16 bosons on Haldane's sphere at 2l = 7 with softened Coulomb repulsion

N = 16 bosons share the 8 orbitals of one Landau level on a sphere, a finite shell with l = 7/2. That is one flux quantum above the value 2l = (1/2) N − 2 of the Read–Rezayi ν = 2 state. With n_m the number of pairs of angular momentum 2l − m (m even), and Haldane's pseudopotentials V_m as coefficients,
H = 0.2954 n₀ + 0.251 n₂ + 0.2286 n₄ + 0.2183 n₆.
These are the rounded values for 1/√(r² + 9) (in units of e²/εℓ) in the n = 0 Landau level, with r the chord in magnetic lengths ℓ and radius √(7/2). There is no neutralizing background. Bound the ground-state energy E.

Bounds are rounded outwards (lower ones down, upper ones up), and the certificate's constant down. Gaps come from the printed numbers.

The 4 numbers n_m ≥ 0 sum to 120. Spread evenly over the pair states they give 31.490, the mean energy of all 245,157 states. The occupations 50007004 of the L_z orbitals give E ≤ 30.629. An unrestricted condensate (0.1 s) gives E ≤ 30.788. The best vector in 6,375 occupation states (0.4 s) gives E ≤ 30.392. Gaps to the best upper bound are given as shares of the 1.098 gained below that mean.

Minimizing ⟨H⟩ over mean n_m, under conditions that every state obeys, bounds E from below. The rank-k density multipole has the square G_k = 16 + 2 Σ R_k(m) n_m ≥ 0, where the 6j symbol in R_k(m) = 8(−1)^m{7/2 7/2 7−m; 7/2 7/2 k} makes it a polynomial in x = (7 − m)(8 − m)/31.5 − 1: R₁ = x, R₂ = (63 x² + 2 x − 21)/40.
With G₁ alone, the minimum 30.030 has n₂ = 116 and n₄ = 4, where R₁ ≈ −0.048, −0.619 and G₁ = 0. Dually, with rounded multipliers, every V_m ≥ 0.2528 + 0.0392 R₁, and Σ R_k n_m ≥ −8, so E ≥ 120·0.2528 − 8·0.0392 ≥ 30.022.
With G₁ and G₂ alone, the minimum 30.359 has n₀ = 300/13, n₂ = 948/13 and n₆ = 24, where R₂ ≈ 0.467, −0.524, 0.810 and G₁ = G₂ = 0. Dually, again with rounded multipliers, every V_m ≥ 0.2564 + 0.0462 R₁ + 0.0063 R₂, so E ≥ 120·0.2564 − 8·0.0525 ≥ 30.348.
With G₁, …, G₃ alone, the minimum 30.361 has n₀ ≈ 23.57, n₂ = 918/13, n₄ = 42/11 and n₆ = 22, where R₃ ≈ 0.212, −0.013, 0.403, −0.619 and G₁ = G₂ = G₃ = 0.
Each row gives the bound, and the multipole that its minimum violates most, both from unrounded n_m.
conditions | E ≥ | gap | worst multipole | time
G_k, k ≤ 1 | 30.030 | 33% | G₂ = −105 | <1 ms
G_k, k ≤ 2 | 30.359 | 3.0% | G₃ = −5.8 | <1 ms
G_k, k ≤ 3 | 30.361 | 2.8% | all ≥ 0 | <1 ms
Onsager's choice, subtracting the potential's own multipole expansion, gives 30.355 (gap 3.4%).

A rounded certificate for the full linear program subtracts
0.02299 G₁ + 0.00319 G₂ + 0.00028 G₃
from H, leaving the constant −0.423360 and pair energies ≥ 0.256534. So E ≥ 120·0.256534 − 0.423360 ≥ 30.360. The best trial state's excess of 0.032 over that sits, by unrounded values, in G₂ (44%), G₁ (29%) and G₃ (25%), with the other 2% in smaller terms. The unrounded certificate, which isn't printed, proves the stronger 30.361.

In all, 30.361 ≤ E ≤ 30.392, with the lower bound from the unrounded certificate.

The mean n_m at each optimum, and the structure factor from all the unrounded n_m (uncertified):
m | x | spread evenly | linear program | best trial
0 | 0.78 | 50.00 | 23.57 | 26.99
2 | −0.05 | 36.67 | 70.62 | 57.67
4 | −0.62 | 23.33 | 3.82 | 22.19
6 | −0.94 | 10.00 | 22.00 | 13.15
G_k/16 for k = 1, …, 7, linear program: 0, 0, 0, 5.94, 4.11, 1.43, 3.38.
Best trial: 0.02, 0.26, 1.72, 3.84, 3.55, 2.78, 2.99.

Adding ⟨H⟩ ≤ 30.392 and extremizing each quantity proves that every ground state has 23.56 ≤ ⟨n₀⟩ ≤ 30.03, 42.61 ≤ ⟨n₂⟩ ≤ 70.75, 16.82 ≤ ⟨G₄⟩ ≤ 95.46 and G₁ ≤ 1.33. As L(L + 1) = 15.75 G₁, its angular momentum is L ≤ 4, out of a possible 56.